Two equal rooms joined by two doors

The hard box 0 < x < 4, 0 < y < 3 has a thin hard wall at x = 2, open for 0 < y < 1 and 2 < y < 3. Bound the lowest levels of the continuum −∇².

Bounds, including those on the lowest level's shift, are rounded outwards (lower ones down, upper ones up). Gaps and the shift come from the printed numbers.

Without the wall, the first levels are 25π²/144 = 1.713 and 13π²/36 = 3.56402. With the doors shut, the first is 13π²/36 = 3.56402. At energy E, the mode sin qy with q = mπ/3 has κ = √(q² − E), and with unit value at the wall and zero at both ends, its slope drops there by D = 2κ coth 2κ.

Weinstein's method lowers the levels by relaxing ψ = 0 on the wall to the single condition ∫gψ dy = 0. Take g = 12 on (1, 1.25), 7 on (1.25, 1.75) and 12 on (1.75, 2), so that G = ∫g sin qy dy = [12 cos(q) − 5 cos(5q/4) + 5 cos(7q/4) − 12 cos(2q)]/q. At E = 3.18:

m | κ | D | G | G²/D ≤
1 | 1.44339i | −11.083 | 8.9876 | −7.288
3 | 2.5864 | 5.173 | −5.3886 | 5.614
5 | 4.923 | 9.846 | 0.447 | 0.021
7 | 7.110 | 14.22 | 2.9547 | 0.614
9 | 9.255 | 18.51 | −3.297 | 0.588
11 | 11.38 | 22.76 | 1.266 | 0.071
13 | 13.496 | 26.99 | 1.072 | 0.043
15 | 15.606 | 31.21 | −1.978 | 0.126
17 | 17.713 | 35.43 | 1.217 | 0.042
19 | 19.817 | 39.63 | 0.118 | 0.001

The modes that the table skips have G = 0. The later terms add at most 0.076, for a total of at most −0.092. A negative total means that the constraint removes the one level below E, so λ₁ ≥ 3.18. From above, let ψ solve −∇²ψ = Eψ in each room. Across the doors it is piecewise linear, with 0 at the ends and 1 at 0.5 and 1 at 2.5. Its transform is F = [4 sin(q/2) − 2 sin(q) − 2 sin(2q) + 4 sin(5q/2)]/q². At E = 3.33:

m | κ | D | F | F²D ≤
1 | 1.49445i | −19.42 | 0.4887 | −4.638
3 | 2.5573 | 5.115 | 0.8106 | 3.361
5 | 4.9077 | 9.815 | 0.2723 | 0.728
7 | 7.100 | 14.20 | −0.1389 | 0.274
9 | 9.246 | 18.49 | −0.0901 | 0.151
11 | 11.374 | 22.75 | −0.004 | 0.001
13 | 13.49 | 26.98 | 0.003 | 0.001
15 | 15.60 | 31.20 | 0.0324 | 0.033
17 | 17.71 | 35.42 | 0.0236 | 0.020
19 | 19.813 | 39.63 | −0.019 | 0.015

The modes that the table skips have F = 0. The later terms add at most 0.042, for a total of at most −0.012. This has the sign of ∫|∇ψ|² − Eψ², so λ₁ ≤ 3.33. With several functions of each kind the sums become matrices, whose negative eigenvalues count the levels. The first row below starts afresh, with a constant g on each piece of wall and a single hat function in each door, and later rows subdivide these, most finely near the wall's tips. Levels that the first row already fixes to within 0.05% are left out.

functions g, ψ | λ₁ | λ₃ | λ₅ | λ₁'s gap/shift | time
1, 2 | 3.15 to 3.33 | 5.00 to 6.11 | 8.53 to 9.32 | 52% | 90 ms
4, 4 | 3.184 to 3.262 | 5.77 to 5.97 | 8.71 to 9.05 | 22% | 90 ms
8, 10 | 3.206 to 3.226 | 5.841 to 5.885 | 8.826 to 8.904 | 5.7% | 0.1 s
18, 24 | 3.2143 to 3.2159 | 5.860 to 5.865 | 8.859 to 8.866 | 0.46% | 0.2 s

The shift of λ₁ from the shut room is 0.3481 to 0.3498, and the table divides by the first. This shift is also the splitting from the lowest odd state, since that ignores the doors.